A renormalized lower bound for a spin-½ chain with XXX, XZ, ZX and X terms

Each site n ∈ ℤ has a spin ½, with Pauli matrices Xₙ, Yₙ, Zₙ, and

H = Σₙ [−XₙXₙ₊₁Xₙ₊₂ − XₙZₙ₊₁ − ZₙXₙ₊₁ − 0.5 Xₙ].

Bound the ground-state energy per site, e, by consistent marginals that a matrix-product tensor compresses.

Bounds are rounded outwards (lower ones down, upper ones up). Gaps come from the printed numbers.

Take the matrix-product state with A(↑) = [[5, −1], [1, −1]] and A(↓) = [[3, 1], [−1, −1]]. On the entries 11, 12, 22 of a symmetric M, its transfer map M → ΣAMAᵀ is [[34, −4, 2], [2, −10, 0], [2, 0, 2]], with leading eigenvalue 33.94. Contracting with the left and right fixed points [[0.941, −0.043], [−0.043, 0.059]] and [[0.941, 0.043], [0.043, 0.059]] (shown rounded) gives ⟨XₙXₙ₊₁Xₙ₊₂⟩ = 0.68673, ⟨XₙZₙ₊₁⟩ = 0.43050, ⟨ZₙXₙ₊₁⟩ = 0.43050 and ⟨Xₙ⟩ = 0.88834, so e ≤ −1.9919. Bond dimension χ = 16 gives e ≤ −1.993239. The best product state found has −1.963747, which puts the correlation energy at about 0.029492. Gaps to −1.993239, in brackets below, are fractions of that.

Minimizing the energy over density matrices of a window whose left and right marginals agree gives e ≥ −2.078 on 3 sites (287%), −2.010 on 4 (57%), −1.9953 on 5 (7.0%), −1.99431 on 6 (3.6%) and −1.99336 on 7 (0.41%), the last in 2 s.

Beyond six sites, keep only ω = (1⊗W⊗1)ρ(1⊗W⊗1)ᵀ, of side 4χ², where W sends the inner spins to the product of their matrices: ↑↑ → [[24, −4], [4, 0]], ↑↓ → [[16, 6], [4, 2]], ↓↑ → [[16, −4], [−6, 2]], ↓↓ → [[8, 2], [−2, 0]], and so on. If R and L multiply in one more spin's matrix on the right and on the left, the next length's ω′ ⪰ 0 has tr_right ω′ = (1⊗R)ω(1⊗R)ᵀ and tr_left ω′ = (L⊗1)ω(L⊗1)ᵀ. The true state meets all these conditions whatever the tensor, so each entry below is a lower bound on e. A column ends when it stalls, closes the gap or grows costly.

sites | side of ρ | the tensor above | a χ = 3 tensor with energy −1.993232 | a χ = 4 tensor with energy −1.993237
8 | 256 | −1.99335 (0.38%), 0.2 s | −1.993333 (0.32%), 0.6 s | −1.993333 (0.32%), 4 s
12 | 4096 | −1.993295 (0.19%), 0.4 s | −1.993243 (0.014%), 2 s | −1.993241 (0.0068%), 15 s
16 | 65536 | −1.993295 (0.19%), 0.5 s | −1.993242 (0.010%), 3 s | not run
24 | 2²⁴ | not run | −1.993242 (0.010%), 5 s | not run

Compression leaves a gap of 0.000002 at best in this table, 61 times smaller than the 0.000121 of seven full sites. A random χ = 2 tensor gives −1.99400 (2.6%) on 12 sites. Altogether −1.993241 ≤ e ≤ −1.993239. The lower bound comes from the table's entry for 12 sites and χ = 4, and the upper from the state with χ = 16, by separate certificates that are not printed.

uncertified mean | optimum on 12 sites, χ = 4 | a trial state of large χ
XₙXₙ₊₁Xₙ₊₂ | 0.6845 | 0.6845
XₙZₙ₊₁ | 0.4329 | 0.4329
ZₙXₙ₊₁ | 0.4329 | 0.4329
Xₙ | 0.8858 | 0.8858